Bounds on the magnetization of the depleted Kondo model on the comb at n = 1

Spin-½ electrons move on an infinite one-dimensional lattice with sites A, B, C and D in each cell. Each site i of kind B or C also has a localized spin ½, labelled i′. Each cell's bonds, with the far end's cell offset in brackets, are of three types:
  α (backbone): A–C, C–A(1)
  β (teeth): A–B
  γ (teeth): C–D
Coordination numbers are 3 for A and C, and 1 for B and D.

  H = −Σ_bonds t T_ij + Σ_sites J_K S_i·S_i′,

with T_ij = Σ_σ (c†_iσ c_jσ + h.c.) and S_i the spin at i. Here t = 1; J_K = 0 on A and D; J_K = 1 on B and C. There is n = 1 electron per site. Let m be twice the total Sᶻ per site, and e(m) the lowest energy per site at that m. How large can m be in a ground state, with and without a field term −b m?

Bounds are rounded outwards (lower ones down, upper ones up), and the lines' intercepts down; a tiny safety margin can shift even round values. Percentages come from the printed numbers, and the percentage of saturation is rounded up.

Lower bounds come from Anderson's argument. In a symmetry-averaged state equivalent terms have equal means, so one cell of H − 2bSᶻ has the same mean as any cluster operator h with the same total coefficient for each type of term. That mean is at least the lowest level of h over all particle numbers, or the sum of these if several clusters share h. The coefficients are optimized on the sites A0 B0 C0 (I) and A0 C0 D0 (II), and then on A0 B0 C0 D0 A1, there with T_ij and S_i·S_j allowed on further pairs, in 0.6 s a point. Sites are named by position, so B1 is site B of cell 1. Upper bounds are from matrix-product states of bond dimension up to 56. The gap between the two is given relative to the energy 0.877 that the lowest trial state gains over uncorrelated sites, filled at random so as to minimize just the on-site terms. These have energy −0.375.

At m = 1/4, with sites numbered from 1 as listed, the coefficients on three sites, at b = 0.01, round to
  h on I = −0.71 T_13 − T_12 + S_2·S_2′ + 0.13 S_3·S_3′ − 0.03 Sᶻ_1 − 0.02 Sᶻ_2 − 0.02 Sᶻ_2′ − 0.02 Sᶻ_3 − 0.01 Sᶻ_3′.
  h on II = −1.29 T_12 − T_23 + 0.87 S_2·S_2′ + 0.01 Sᶻ_1 − 0.01 Sᶻ_2′ − 0.02 Sᶻ_3.
With 0, 1, 2, … electrons the lowest levels are about −0.02, −1.56, −2.54, −2.830, −2.54, −1.56, −0.02 on I; −0.01, −1.99, −3.294, −3.299, −3.294, −1.99, −0.01 on II. The proved minima give e ≥ [−2.8299 − 3.2988 + 0.01]/4 ≥ −1.530. A separate certificate, not shown, has less rounded coefficients, and its own minima over all particle numbers give −1.529.

At m = 5/4, the coefficients on three sites, at b = 2.549, round to
  h on I = −0.985 T_13 − T_12 + S_2·S_2′ + 0.516 S_3·S_3′ − 2.952 Sᶻ_1 − 5.098 Sᶻ_2 − 5.098 Sᶻ_2′ − 2.137 Sᶻ_3 − 2.625 Sᶻ_3′.
  h on II = −1.015 T_12 − T_23 + 0.484 S_2·S_2′ − 2.146 Sᶻ_1 − 2.961 Sᶻ_2 − 2.473 Sᶻ_2′ − 5.098 Sᶻ_3.
The levels are about −3.86, −6.99, −8.572, −8.576, −8.572, −6.99, −3.86 on I; −1.24, −4.49, −6.215, −6.218, −6.215, −4.49, −1.24 on II. The proved minima give e ≥ [−8.5761 − 6.2181 + 2.549 × 5]/4 ≥ −0.513.

The table's other lower bounds, including all those on 5 sites, come from separate certificates that are not shown. Unless stated otherwise, what follows uses the better lower bound in each row. Full polarization is m = 3/2. Each certificate holds at every m, as a line of slope b below e(m).
m | lower bound, 3 sites | lower bound, 5 sites | upper bound | gap | the better bound's line
0 | −1.529 | −1.318 | −1.252 | 7.5% | −1.318
1/4 | −1.529 | −1.318 | −1.252 | 7.5% | −1.318
1/2 | −1.485 | −1.318 | −1.252 | 7.5% | −1.327 + 0.017m
3/4 | −1.391 | −1.220 | −1.086 | 15% | −1.896 + 0.901m
1 | −1.150 | −0.966 | −0.868 | 11% | −2.058 + 1.092m
5/4 | −0.513 | −0.512 | −0.469 | 4.9% | −3.696 + 2.547m
The fully polarized state is a single product state, with e(3/2) = 0.125 exactly.

Without a field, no line may lie above a trial energy at the ground state's m. Here the state with m = 0 reaches −1.252, so m ≤ (−1.252 + 1.896)/0.901 ≤ 0.72. That is 48% of saturation at most. By convexity and spin reversal e(0) is the minimum, so full polarization costs at least 0.125 + 1.252 = 1.377 and at most 0.125 + 1.318 = 1.443 per site. To beat the state with m = 5/4, saturation needs b ≥ (0.125 + 0.469)/0.25 ≥ 2.376.

In a field, m minimizes e − bm. A line a + sm and a trial value Φ of e − bm then require a + (s − b)m ≤ Φ.
  At b = 0.5 the state with m = 1/2 reaches −1.502, so m ≥ (−1.502 + 1.318)/(0 − 0.5) ≥ 0.36 and m ≤ (−1.502 + 2.058)/(1.092 − 0.5) ≤ 0.94.
  At b = 1 the state with m = 1 reaches −1.868, so m ≥ (−1.868 + 1.327)/(0.017 − 1) ≥ 0.55 and m ≤ (−1.868 + 3.696)/(2.547 − 1) ≤ 1.19.
  At b = 1.5 the state with m = 1 reaches −2.368, so m ≥ (−2.368 + 1.896)/(0.901 − 1.5) ≥ 0.78 and m ≤ (−2.368 + 3.696)/(2.547 − 1.5) ≤ 1.27.
  At b = 2 the state with m = 5/4 reaches −2.969, so m ≥ (−2.969 + 2.058)/(1.092 − 2) ≥ 1.00 and m ≤ (−2.969 + 3.696)/(2.547 − 2) ≤ 1.33.

Convexity also brackets the field that holds a given m between chords (lower limits under 0.01 are left out):
  m = 1/4: b ≤ (−1.252 + 1.318)/0.25 ≤ 0.27
  m = 1/2: b ≤ (−0.868 + 1.318)/0.5 ≤ 0.90
  m = 3/4: b ≥ (−1.220 + 1.252)/0.25 ≥ 0.12 and b ≤ (−0.868 + 1.220)/0.25 ≤ 1.41
  m = 1: b ≥ (−0.966 + 1.252)/0.5 ≥ 0.57 and b ≤ (−0.469 + 0.966)/0.25 ≤ 1.99
  m = 5/4: b ≥ (−0.512 + 0.868)/0.25 ≥ 1.42 and b ≤ (0.125 + 0.512)/0.25 ≤ 2.55